# A lower bound from sets of anticommuting Pauli strings: the π electrons of glycolic acid

Glycolic acid (C₂H₄O₃, SMILES OCC(=O)O, with its heavy atoms numbered from the left). Bond lengths in Å: C3–O4 1.20. We keep 6 electrons in 4 atom-centred combinations of RHF/6-31G* orbitals, and freeze the other 34. They are 1 = p(O1), 2 = p(C3), 3 = p(O4), 4 = p(O5). Only the Coulomb integrals (pp|qq) are kept, and the mean field of the others is included in h. Off-diagonal elements of h that are smaller than 20 millihartree are dropped.

H = Σ h_pq E_pq + ½ Σ (pq|rs) (E_pq E_rs − δ_qr E_ps), where E_pq = a†_p↑ a_q↑ + a†_p↓ a_q↓. It is defined by these rounded integrals, in units of 5 millihartree, with h_pq = h_qp and (pq|rs) = (qp|rs) = (rs|pq). Any others are zero.
h11 = −394, h22 = −379, h33 = −401, h44 = −425, h23 = −36, h24 = −28, h34 = 5
(11|11) = 152, (11|22) = 43, (11|33) = 39, (11|44) = 29, (22|22) = 130, (22|33) = 76, (22|44) = 70, (33|33) = 161, (33|44) = 46, (44|44) = 158

Proved bounds are rounded outwards, and the gaps between them come from the printed numbers. Means, estimates and other approximate numbers below are rounded one at a time, so a list of them can miss its exact total in the last digit, and one that shows as zero may just be small. The bounds and gains that are used to compare choices come from unrounded coefficients, so a proof with rounded ones can differ from them. Choices that are combined are tuned again together, so their gains do not simply add.

The aim is to bound the lowest energy E with three up and three down electrons from below, mainly by using which terms of H anticommute.

## Pauli strings

Give each spin orbital a qubit, and write a string as its 4 up qubits, a dot and its 4 down qubits. The Jordan–Wigner mapping turns an occupation into (1 − Z)/2, and a hop a†_p a_q + a†_q a_p into (XZ…ZX + YZ…ZY)/2, running from p to q. With fixed numbers of up and down electrons, exchanging X and Y in a half that has an even number of each, as all of ours do, leaves a string's mean unchanged, and so does exchanging the two halves, in a ground state that is even or odd under reversing all spins. So we may add up the coefficients of such equivalent strings, and later use whichever of them is convenient. Then E is the mean, in that ground state, of
−1145.75 + 207 ZIII·IIII + 125 IZII·IIII + 159.5 IIZI·IIII + 201 IIIZ·IIII + 21.5 ZZII·IIII + 19.5 ZIZI·IIII + 14.5 ZIIZ·IIII + 38 ZIII·ZIII + 21.5 ZIII·IZII + 19.5 ZIII·IIZI + 14.5 ZIII·IIIZ + 38 IZZI·IIII + 35 IZIZ·IIII + 32.5 IZII·IZII + 38 IZII·IIZI + 35 IZII·IIIZ + 23 IIZZ·IIII + 40.25 IIZI·IIZI + 23 IIZI·IIIZ + 39.5 IIIZ·IIIZ − 72 IXXI·IIII − 56 IXZX·IIII + 10 IIXX·IIII

Each string P has P² = 1, so 1 ± P = (1 ± P)²/2 is a square. Bounding every string by itself gives E ≥ −1145.75 − 1283.75 = −2429.5.

## A trial state

H is small enough to diagonalize numerically, so we use the ground state and its energy to choose a short trial state, allowing up to nine configurations and 36 determinants in all. For an upper bound, mix these configurations, where |2↑↓2⟩ means a†_1↑ a†_1↓ a†_2↑ a†_3↓ a†_4↑ a†_4↓ acting on the vacuum, and so on:
φ1 = |2↑↓2⟩ − |2↓↑2⟩
φ2 = |2022⟩
φ3 = |2↑2↓⟩ − |2↓2↑⟩
φ4 = |22↑↓⟩ − |22↓↑⟩
φ5 = |2202⟩
φ6 = |2220⟩
The determinant |2↑↓2⟩ has the energy −2·394 − 379 − 401 − 2·425 + 152 + 158 + 2·43 + 2·39 + 4·29 + 76 + 2·70 + 2·46 = −1520. By the Slater–Condon rules, the lower triangle of ⟨φi|H + 1520|φj⟩ is
φ1: 0
φ2: −72, 7
φ3: −10, −56, 106
φ4: 56, 0, 72, 152
φ5: −72, 0, 0, 10, 132
φ6: 0, 0, −56, 10, 0, 247
Take ψ = 16 φ1 + 20 φ2 + 7 φ3 − 5 φ4 + 6 φ5 + φ6. Then ⟨ψ|H + 1520|ψ⟩ = −76515 and ⟨ψ|ψ⟩ = 1097, so E ≤ −1520 − 76515/1097 ≤ −1589.74.

## Using the numbers of electrons

A term c P wastes |c| + c ⟨P⟩, which we work out, like the later slacks and sums of squares, from unrounded means. In ψ, the strings with only Z waste about 786.8, and the others waste 52.9. But the numbers of electrons are fixed, so
M↑ = 2 + ZIII·IIII + IZII·IIII + IIZI·IIII + IIIZ·IIII
is zero. So we can add ½ (M B + B M) for any B, which is the product M B without the pairs of strings that anticommute. Each string in B adds its coefficient to all its products with a single Z, so it can reduce several of them at once. We can also subtract a product (1 ± P)(1 ± P′) of commuting strings, which is a square, and wastes little if one factor nearly vanishes in ψ. We let B have a constant, each single Z and each hop with a nonzero (pq|rr), and allow every product in which P and P′ are single Z, or are ZZ that share a Z. We expect good multiples to cancel the strings whose signs are wrong for ψ, and to leave large ones with the right sign, as the next step will need those. To find the multiples, we don't use ψ, but look ahead, and tune them for a high bound together with sets of anticommuting strings of any size, with a small penalty on the products. We keep those multiples throughout, though others may suit single strings or pairs better. With multiples that were tuned numerically, together with anticommuting sets, adding
M↑ (−47.75 − 4 ZIII·IIII − 17.5 IZII·IIII − 15.5 IIZI·IIII − 15.25 IIIZ·IIII − 5.75 IIII·ZIII − 22.75 IIII·IZII − 16.25 IIII·IIZI − 10 IIII·IIIZ)
and subtracting
32.25(1 + ZIII·IIII)(1 + IIII·ZIII) + 3.25(1 + ZIII·IIII)(1 − IIII·IZII) + 24(1 + IIZI·IIII)(1 + IIII·IIZI) + 29.5(1 + IIIZ·IIII)(1 + IIII·IIIZ) + 2.5(1 − ZIII·IZII)(1 − ZIII·IIZI) + (1 − ZIII·IZII)(1 − ZIII·IIIZ) + 2.25(1 + IZZI·IIII)(1 − IZII·IIIZ) + (1 + IZIZ·IIII)(1 − IZII·IIZI)
leaves the constant −1389.25 and these strings.

| string | coefficient | mean in ψ |
| --- | --- | --- |
| ZIII·IIII | 72 | −1.00 |
| IIZI·IIII | 0.25 | −0.42 |
| IIIZ·IIII | 43.75 | −0.86 |
| ZIIZ·IIII | −4.75 | 0.86 |
| ZIII·IZII | −0.25 | −0.29 |
| ZIII·IIIZ | −0.25 | 0.86 |
| IZZI·IIII | 0.25 | −0.86 |
| IZIZ·IIII | 0.25 | −0.42 |
| IZII·IZII | 9.75 | −0.11 |
| IZII·IIIZ | 4.5 | −0.24 |
| IIZZ·IIII | −7.75 | 0.29 |
| IXXI·IIII | −72 | 0.82 |
| IXZX·IIII | −56 | 0.41 |
| IIXX·IIII | 10 | −0.27 |

The products waste about 3.4. Now the strings with only Z waste about 24.9 and the others 52.9, and bounding each by itself gives E ≥ −1389.25 − 281.75 = −1671.

## Pairs of anticommuting strings

Two strings anticommute when the number of places at which they have different letters, neither of them I, is odd. If all the strings in A = Σ c P anticommute with each other, their cross terms cancel and A² = Σ c². So for any r ≥ √(Σ c²), r + A ≥ (r + A)²/2r ≥ 0, and the whole set costs r in place of Σ |c|. We take r to be that root, rounded up. A small term x that joins a large term z then adds only about x²/2z. So we expect a string whose mean is small to do best with a partner that is large and already has the right sign. A large string can be divided among several sets, and it is best divided in proportion to the sizes of its partners.

Searching numerically through the 24 inequivalent pairs for the best bound, and then dropping any that add little, gives these.

| set | r | slack in ψ |
| --- | --- | --- |
| 9.75 IZII·IZII − 13.4 IXXI·IIII | 16.58 | 4.47 |
| 4.5 IZII·IIIZ − 6.2 IXXI·IIII | 7.67 | 1.48 |
| −7.75 IIZZ·IIII − 10.6 IXXI·IIII | 13.14 | 2.21 |
| 43.75 IIIZ·IIII − 32 IXZX·IIII | 54.21 | 3.20 |
| −4.75 ZIIZ·IIII + 3.5 IIXX·IIII | 5.91 | 0.87 |
| −8.9 IXXI·IIII + 6.5 IIYY·IIII | 11.03 | 1.97 |
| −32.9 IIII·IXXI − 24 IIII·IXZX | 40.73 | 3.75 |

That leaves, outside any set,
72 ZIII·IIII + 0.25 IIZI·IIII − 0.25 ZIII·IZII − 0.25 ZIII·IIIZ + 0.25 IZZI·IIII + 0.25 IZIZ·IIII
whose sizes add up to 73.25, with a slack of about 0.68 in ψ.
Hence E ≥ −1389.25 − 16.58 − 7.67 − 13.14 − 54.21 − 5.91 − 11.03 − 40.73 − 73.25 = −1611.77.

## Larger sets

The same square shows that the means of anticommuting strings obey the uncertainty relation Σ ⟨P⟩² ≤ 1. The bound above, with its best shares, would be reached if each string had the mean −c/r of its set, or ±1 outside any set. A larger set can help only if those means break the relation. Repeat the numerical search, with sets of any size. Its result includes five larger sets. The table has the three with the largest r, and for comparison four random sets, cut to their three largest strings. The last column is what each would add alone to the pairs' bound (computed, not proved).

| source | strings | means that reach the bound | their sum of squares | the same sum in ψ | gain |
| --- | --- | --- | --- | --- | --- |
| the search | IIIZ·IIII, IXZX·IIII, IIXX·IIII | −0.81, 0.59, −0.59 | 1.35 | 0.99 | 4.0 |
| the search | IZII·IZII, IXXI·IIII, IXZX·IIII | −0.59, 0.81, 0.59 | 1.35 | 0.86 | 4.6 |
| the search | IIZZ·IIII, IXXI·IIII, IXZX·IIII | 0.59, 0.81, 0.59 | 1.35 | 0.93 | 3.8 |
| random | ZIIZ·IIII, IXZX·IIII, IIXX·IIII | 0.81, 0.59, −0.59 | 1.35 | 0.99 | 1.1 |
| random | ZIII·IZII, IIII·IXXI, IIII·IXZX | 1.00, 0.81, 0.59 | 2.00 | 0.93 | 0.2 |
| random | IZIZ·IIII, IXXI·IIII, IIYY·IIII | −1.00, 0.81, −0.59 | 2.00 | 0.93 | 0.2 |
| random | IZII·IIIZ, IXXI·IIII, IXZX·IIII | −0.59, 0.81, 0.59 | 1.35 | 0.91 | 2.4 |

In full, that search gives these sets.

| set | r | slack in ψ |
| --- | --- | --- |
| 9.75 IZII·IZII − 31.9 IXXI·IIII − 15 IXZX·IIII | 36.58 | 3.05 |
| 4.5 IZII·IIIZ − 14.7 IXXI·IIII − 6.9 IXZX·IIII | 16.86 | 0.82 |
| −7.75 IIZZ·IIII − 25.4 IXXI·IIII − 11.9 IXZX·IIII | 29.11 | 1.09 |
| 43.75 IIIZ·IIII − 20 IXZX·IIII + 9 IIXX·IIII | 48.94 | 0.48 |
| −4.75 ZIIZ·IIII − 2.2 IXZX·IIII + IIXX·IIII | 5.33 | 0.05 |

That leaves, outside any set,
72 ZIII·IIII + 0.25 IIZI·IIII − 0.25 ZIII·IZII − 0.25 ZIII·IIIZ + 0.25 IZZI·IIII + 0.25 IZIZ·IIII
whose sizes add up to 73.25, with a slack of about 0.68 in ψ.
Hence E ≥ −1389.25 − 36.58 − 16.86 − 29.11 − 48.94 − 5.33 − 73.25 = −1599.32.

## Result

So −1599.32 ≤ E ≤ −1589.74 is proved for this Hamiltonian. The window is 9.58 wide (about 48 millihartree). Diagonalizing in floating point gives E ≈ −1589.80, which isn't part of the proof.

# The same method for the π electrons of glycolic acid with its C3–O5 bond stretched to 1.55 Å

Glycolic acid (C₂H₄O₃, SMILES OCC(=O)O, with its heavy atoms numbered from the left), with its C3–O5 bond stretched from 1.33 to 1.55 Å. Bond lengths in Å: C3–O4 1.20. We keep 6 electrons in 4 atom-centred combinations of RHF/6-31G* orbitals, and freeze the other 34. They are 1 = p(O1), 2 = p(C3), 3 = p(O4), 4 = p(O5). Only the Coulomb integrals (pp|qq) are kept, and the mean field of the others is included in h. Off-diagonal elements of h that are smaller than 20 millihartree are dropped.

H = Σ h_pq E_pq + ½ Σ (pq|rs) (E_pq E_rs − δ_qr E_ps), where E_pq = a†_p↑ a_q↑ + a†_p↓ a_q↓. It is defined by these rounded integrals, in units of 5 millihartree, with h_pq = h_qp and (pq|rs) = (qp|rs) = (rs|pq). Any others are zero.
h11 = −393, h22 = −364, h33 = −394, h44 = −407, h23 = −36, h24 = −18, h34 = 4
(11|11) = 152, (11|22) = 43, (11|33) = 39, (11|44) = 28, (22|22) = 129, (22|33) = 76, (22|44) = 62, (33|33) = 162, (33|44) = 43, (44|44) = 155

The aim is to bound the lowest energy E with three up and three down electrons from below, mainly by using which terms of H anticommute.

## Pauli strings

Give each spin orbital a qubit, and write a string as its 4 up qubits, a dot and its 4 down qubits. With fixed numbers of up and down electrons, exchanging X and Y in a half that has an even number of each, as all of ours do, leaves a string's mean unchanged, and so does exchanging the two halves, in a ground state that is even or odd under reversing all spins. So we may add up the coefficients of such equivalent strings, and later use whichever of them is convenient. Then E is the mean, in that ground state, of
−1117.5 + 207 ZIII·IIII + 118.5 IZII·IIII + 155 IIZI·IIII + 196.5 IIIZ·IIII + 21.5 ZZII·IIII + 19.5 ZIZI·IIII + 14 ZIIZ·IIII + 38 ZIII·ZIII + 21.5 ZIII·IZII + 19.5 ZIII·IIZI + 14 ZIII·IIIZ + 38 IZZI·IIII + 31 IZIZ·IIII + 32.25 IZII·IZII + 38 IZII·IIZI + 31 IZII·IIIZ + 21.5 IIZZ·IIII + 40.5 IIZI·IIZI + 21.5 IIZI·IIIZ + 38.75 IIIZ·IIIZ − 72 IXXI·IIII − 36 IXZX·IIII + 8 IIXX·IIII

Bounding every string by itself gives E ≥ −1117.5 − 1233.5 = −2351.

## A trial state

H is small enough to diagonalize numerically, so we use the ground state and its energy to choose a short trial state, allowing up to nine configurations and 36 determinants in all. For an upper bound, mix these configurations, where |2↑↓2⟩ means a†_1↑ a†_1↓ a†_2↑ a†_3↓ a†_4↑ a†_4↓ acting on the vacuum, and so on:
φ1 = |2↑↓2⟩ − |2↓↑2⟩
φ2 = |2022⟩
φ3 = |2202⟩
φ4 = |2↑2↓⟩ − |2↓2↑⟩
φ5 = |22↑↓⟩ − |22↓↑⟩
The determinant |2↑↓2⟩ has the energy −2·393 − 364 − 394 − 2·407 + 152 + 155 + 2·43 + 2·39 + 4·28 + 76 + 2·62 + 2·43 = −1489. By the Slater–Condon rules, the lower triangle of ⟨φi|H + 1489|φj⟩ is
φ1: 0
φ2: −72, 10
φ3: −72, 0, 129
φ4: −8, −36, 0, 112
φ5: 36, 0, 8, 72, 160
Take ψ = 17 φ1 + 20 φ2 + 7 φ3 + 5 φ4 − 4 φ5. Then ⟨ψ|H + 1489|ψ⟩ = −67199 and ⟨ψ|ψ⟩ = 1109, so E ≤ −1489 − 67199/1109 ≤ −1549.59.

## Using the numbers of electrons

A term c P wastes |c| + c ⟨P⟩, which we work out, like the later slacks and sums of squares, from unrounded means. In ψ, the strings with only Z waste about 760.1, and the others waste 41.3. But the numbers of electrons are fixed, so
M↑ = 2 + ZIII·IIII + IZII·IIII + IIZI·IIII + IIIZ·IIII
is zero. So we can add ½ (M B + B M) for any B, which is the product M B without the pairs of strings that anticommute. With multiples that were tuned numerically, together with anticommuting sets, adding
M↑ (−45.25 − 5.25 ZIII·IIII − 16.25 IZII·IIII − 14.25 IIZI·IIII − 14.25 IIIZ·IIII − 5.75 IIII·ZIII − 20.75 IIII·IZII − 17.5 IIII·IIZI − 8.5 IIII·IIIZ)
and subtracting
32.25(1 + ZIII·IIII)(1 + IIII·ZIII) + 0.75(1 + ZIII·IIII)(1 − IIII·IZII) + 23(1 + IIZI·IIII)(1 + IIII·IIZI) + 30.25(1 + IIIZ·IIII)(1 + IIII·IIIZ) + 4(1 − ZIII·IZII)(1 − ZIII·IIZI) + 0.25(1 − ZIII·IZII)(1 − ZIII·IIIZ) + 3.5(1 + IZZI·IIII)(1 − IZII·IIIZ) + 0.25(1 + IZIZ·IIII)(1 − IZII·IIZI)
leaves the constant −1352.25 and these strings.

| string | coefficient | mean in ψ |
| --- | --- | --- |
| ZIII·IIII | 74.5 | −1.00 |
| IIZI·IIII | 0.25 | −0.36 |
| IIIZ·IIII | 45.25 | −0.93 |
| ZIIZ·IIII | −5.5 | 0.93 |
| ZIII·IIZI | 0.25 | 0.36 |
| IZII·IZII | 11.5 | −0.13 |
| IZII·IIIZ | 5.25 | −0.27 |
| IIZZ·IIII | −7 | 0.29 |
| IIZI·IIIZ | −0.75 | 0.35 |
| IXXI·IIII | −72 | 0.86 |
| IXZX·IIII | −36 | 0.30 |
| IIXX·IIII | 8 | −0.20 |

The products waste about 4.1. Now the strings with only Z waste about 23.5 and the others 41.3, and bounding each by itself gives E ≥ −1352.25 − 266.25 = −1618.5.

## Pairs of anticommuting strings

Searching numerically through the 21 inequivalent pairs for the best bound, and then dropping any that add little, gives these.

| set | r | slack in ψ |
| --- | --- | --- |
| 11.5 IZII·IZII − 20.8 IXXI·IIII | 23.77 | 4.28 |
| 5.25 IZII·IIIZ − 9.5 IXXI·IIII | 10.86 | 1.23 |
| −7 IIZZ·IIII − 12.7 IXXI·IIII | 14.51 | 1.53 |
| 45.25 IIIZ·IIII − 25 IXZX·IIII | 51.7 | 2.22 |
| −20 IXXI·IIII − 11 IXZX·IIII | 22.83 | 2.22 |
| −5.5 ZIIZ·IIII + 3 IIXX·IIII | 6.27 | 0.57 |
| −9 IXXI·IIII + 5 IIYY·IIII | 10.3 | 1.51 |

That leaves, outside any set,
74.5 ZIII·IIII + 0.25 IIZI·IIII + 0.25 ZIII·IIZI − 0.75 IIZI·IIIZ
whose sizes add up to 75.75, with a slack of about 0.99 in ψ.
Hence E ≥ −1352.25 − 23.77 − 10.86 − 14.51 − 51.7 − 22.83 − 6.27 − 10.3 − 75.75 = −1568.24.

## Larger sets

Repeat the numerical search, with sets of any size. Its result includes five larger sets. The table has the three with the largest r, and for comparison four random sets, cut to their three largest strings. The last column is what each would add alone to the pairs' bound (computed, not proved).

| source | strings | means that reach the bound | their sum of squares | the same sum in ψ | gain |
| --- | --- | --- | --- | --- | --- |
| the search | IIIZ·IIII, IXZX·IIII, IIXX·IIII | −0.88, 0.48, −0.48 | 1.23 | 0.99 | 2.5 |
| the search | IZII·IZII, IXXI·IIII, IXZX·IIII | −0.48, 0.88, 0.48 | 1.23 | 0.86 | 3.6 |
| the search | IIZZ·IIII, IXXI·IIII, IXZX·IIII | 0.48, 0.88, 0.48 | 1.23 | 0.92 | 2.5 |
| random | IIZI·IIII, IXXI·IIII, IIYY·IIII | −1.00, 0.88, −0.48 | 2.00 | 0.92 | 0.2 |
| random | ZIII·IIZI, IIII·IXXI, IIII·IIYY | −1.00, 0.88, −0.48 | 2.00 | 0.92 | 0.2 |
| random | IZII·IIIZ, IXXI·IIII, IXZX·IIII | −0.48, 0.88, 0.48 | 1.23 | 0.91 | 2.0 |
| random | IZII·IIIZ, IIII·IXZX, IIII·IIXX | −0.48, 0.48, −0.48 | 0.70 | 0.21 | 0.0 |

In full, that search gives these sets.

| set | r | slack in ψ |
| --- | --- | --- |
| 11.5 IZII·IZII − 34 IXXI·IIII − 10.8 IXZX·IIII | 37.49 | 3.32 |
| 5.25 IZII·IIIZ − 15.5 IXXI·IIII − 4.9 IXZX·IIII | 17.09 | 0.79 |
| −7 IIZZ·IIII − 20.7 IXXI·IIII − 6.6 IXZX·IIII | 22.83 | 0.94 |
| 45.25 IIIZ·IIII − 13.7 IXZX·IIII + 7.7 IIXX·IIII | 47.91 | 0.29 |
| −0.75 IIZI·IIIZ − 1.8 IXXI·IIII + 0.3 IIYY·IIII | 1.98 | 0.10 |

That leaves, outside any set,
74.5 ZIII·IIII + 0.25 IIZI·IIII − 5.5 ZIIZ·IIII + 0.25 ZIII·IIZI
whose sizes add up to 80.5, with a slack of about 0.91 in ψ.
Hence E ≥ −1352.25 − 37.49 − 17.09 − 22.83 − 47.91 − 1.98 − 80.5 = −1560.05.

## Result

So −1560.05 ≤ E ≤ −1549.59 is proved for this Hamiltonian. The window is 10.46 wide (about 52 millihartree). Diagonalizing in floating point gives E ≈ −1549.78, which isn't part of the proof.

# The same method for the out-of-plane π electrons of glycolic acid with its C3–O5 bond stretched to 2.60 Å

Glycolic acid (C₂H₄O₃, SMILES OCC(=O)O, with its heavy atoms numbered from the left), with its C3–O5 bond stretched from 1.33 to 2.60 Å. Bond lengths in Å: C3–O4 1.20. We keep 6 electrons in 4 atom-centred combinations of RHF/6-31G* orbitals, and freeze the other 34. They are 1 = p(O1), 2 = p(C3), 3 = p(O4), 4 = p(O5). Only the Coulomb integrals (pp|qq) are kept, and the mean field of the others is included in h. Off-diagonal elements of h that are smaller than 20 millihartree are dropped.

H = Σ h_pq E_pq + ½ Σ (pq|rs) (E_pq E_rs − δ_qr E_ps), where E_pq = a†_p↑ a_q↑ + a†_p↓ a_q↓. It is defined by these rounded integrals, in units of 5 millihartree, with h_pq = h_qp and (pq|rs) = (qp|rs) = (rs|pq). Any others are zero.
h11 = −388, h22 = −323, h33 = −384, h44 = −349, h23 = −35
(11|11) = 153, (11|22) = 43, (11|33) = 39, (11|44) = 22, (22|22) = 127, (22|33) = 76, (22|44) = 39, (33|33) = 164, (33|44) = 30, (44|44) = 153

The aim is to bound the lowest energy E with three up and three down electrons from below, mainly by using which terms of H anticommute.

## Pauli strings

Give each spin orbital a qubit, and write a string as its 4 up qubits, a dot and its 4 down qubits. With fixed numbers of up and down electrons, exchanging X and Y in a half that has an even number of each, as all of ours do, leaves a string's mean unchanged, and so does exchanging the two halves, in a ground state that is even or odd under reversing all spins. So we may add up the coefficients of such equivalent strings, and later use whichever of them is convenient. Then E is the mean, in that ground state, of
−1045.75 + 207.5 ZIII·IIII + 101.5 IZII·IIII + 157 IIZI·IIII + 181.5 IIIZ·IIII + 21.5 ZZII·IIII + 19.5 ZIZI·IIII + 11 ZIIZ·IIII + 38.25 ZIII·ZIII + 21.5 ZIII·IZII + 19.5 ZIII·IIZI + 11 ZIII·IIIZ + 38 IZZI·IIII + 19.5 IZIZ·IIII + 31.75 IZII·IZII + 38 IZII·IIZI + 19.5 IZII·IIIZ + 15 IIZZ·IIII + 41 IIZI·IIZI + 15 IIZI·IIIZ + 38.25 IIIZ·IIIZ − 70 IXXI·IIII

Bounding every string by itself gives E ≥ −1045.75 − 1115.75 = −2161.5.

## A trial state

H is small enough to diagonalize numerically, so we use the ground state and its energy to choose a short trial state, allowing up to nine configurations and 36 determinants in all. For an upper bound, mix these configurations, where |2↑↓2⟩ means a†_1↑ a†_1↓ a†_2↑ a†_3↓ a†_4↑ a†_4↓ acting on the vacuum, and so on:
φ1 = |2↑↓2⟩ − |2↓↑2⟩
φ2 = |2022⟩
φ3 = |2202⟩
The determinant |2↑↓2⟩ has the energy −2·388 − 323 − 384 − 2·349 + 153 + 153 + 2·43 + 2·39 + 4·22 + 76 + 2·39 + 2·30 = −1409. By the Slater–Condon rules, the lower triangle of ⟨φi|H + 1409|φj⟩ is
φ1: 0
φ2: −70, 1
φ3: −70, 0, 138
Take ψ = 8 φ1 + 10 φ2 + 3 φ3. Then ⟨ψ|H + 1409|ψ⟩ = −13218 and ⟨ψ|ψ⟩ = 237, so E ≤ −1409 − 13218/237 ≤ −1464.77.

## Using the numbers of electrons

A term c P wastes |c| + c ⟨P⟩, which we work out, like the later slacks and sums of squares, from unrounded means. In ψ, the strings with only Z waste about 688.2, and the others waste 8.6. But the numbers of electrons are fixed, so
M↑ = 2 + ZIII·IIII + IZII·IIII + IIZI·IIII + IIIZ·IIII
is zero. So we can add ½ (M B + B M) for any B, which is the product M B without the pairs of strings that anticommute. With multiples that were tuned numerically, together with anticommuting sets, adding
M↑ (−102.75 − 19.5 ZIII·IIII − 2 IZII·IIII − 11.5 IIZI·IIII − 17.5 IIIZ·IIII − 23.75 IIII·ZIII + 2.25 IIII·IZII − 15.75 IIII·IIZI − 21.75 IIII·IIIZ)
and subtracting
6.75(1 + ZIII·IIII)(1 + IIII·ZIII) + 0.25(1 − IZII·IIII)(1 − IIII·IZII) + 11.5(1 − ZIZI·IIII)(1 − ZIII·IIZI) + 7.75(1 − ZIIZ·IIII)(1 + ZIII·ZIII) + 16.5(1 − ZIIZ·IIII)(1 − ZIII·IIIZ) + 24.5(1 + IZZI·IIII)(1 + IZII·IZII) + 14(1 − IIZZ·IIII)(1 + IIZI·IIZI)
leaves the constant −1383 and these strings.

| string | coefficient | mean in ψ |
| --- | --- | --- |
| ZIII·IIII | 4.75 | −1.00 |
| IZII·IIII | −0.25 | 0.38 |
| IIZI·IIII | −0.25 | −0.38 |
| IIIZ·IIII | 0.25 | −1.00 |
| ZIIZ·IIII | −1.75 | 1.00 |
| ZIII·IIZI | −8.5 | 0.38 |
| ZIII·IIIZ | −10.25 | 1.00 |
| IZII·IZII | 9.25 | −0.08 |
| IIZI·IIZI | −0.25 | −0.08 |
| IIZI·IIIZ | −8.5 | 0.38 |
| IXXI·IIII | −70 | 0.88 |

The products waste about 3.9. Now the strings with only Z waste about 19.8 and the others 8.6, and bounding each by itself gives E ≥ −1383 − 114 = −1497.

## Pairs of anticommuting strings

Searching numerically through the six inequivalent pairs for the best bound, and then dropping any that add little, gives these.

| set | r | slack in ψ |
| --- | --- | --- |
| 9.25 IZII·IZII − 24.3 IXXI·IIII | 26.01 | 3.94 |
| −0.25 IIZI·IIZI − 0.7 IXXI·IIII | 0.75 | 0.16 |
| −8.5 IIZI·IIIZ − 22.5 IXXI·IIII | 24.06 | 1.05 |
| −8.5 ZIII·IIZI − 22.5 IIII·IXXI | 24.06 | 1.05 |

That leaves, outside any set,
4.75 ZIII·IIII − 0.25 IZII·IIII − 0.25 IIZI·IIII + 0.25 IIIZ·IIII − 1.75 ZIIZ·IIII − 10.25 ZIII·IIIZ
whose sizes add up to 17.5, with a slack of about 0.50 in ψ.
Hence E ≥ −1383 − 26.01 − 0.75 − 24.06 − 24.06 − 17.5 = −1475.38.

## Result

So −1475.38 ≤ E ≤ −1464.77 is proved for this Hamiltonian. The window is 10.61 wide (about 53 millihartree). Diagonalizing in floating point gives E ≈ −1464.79, which isn't part of the proof.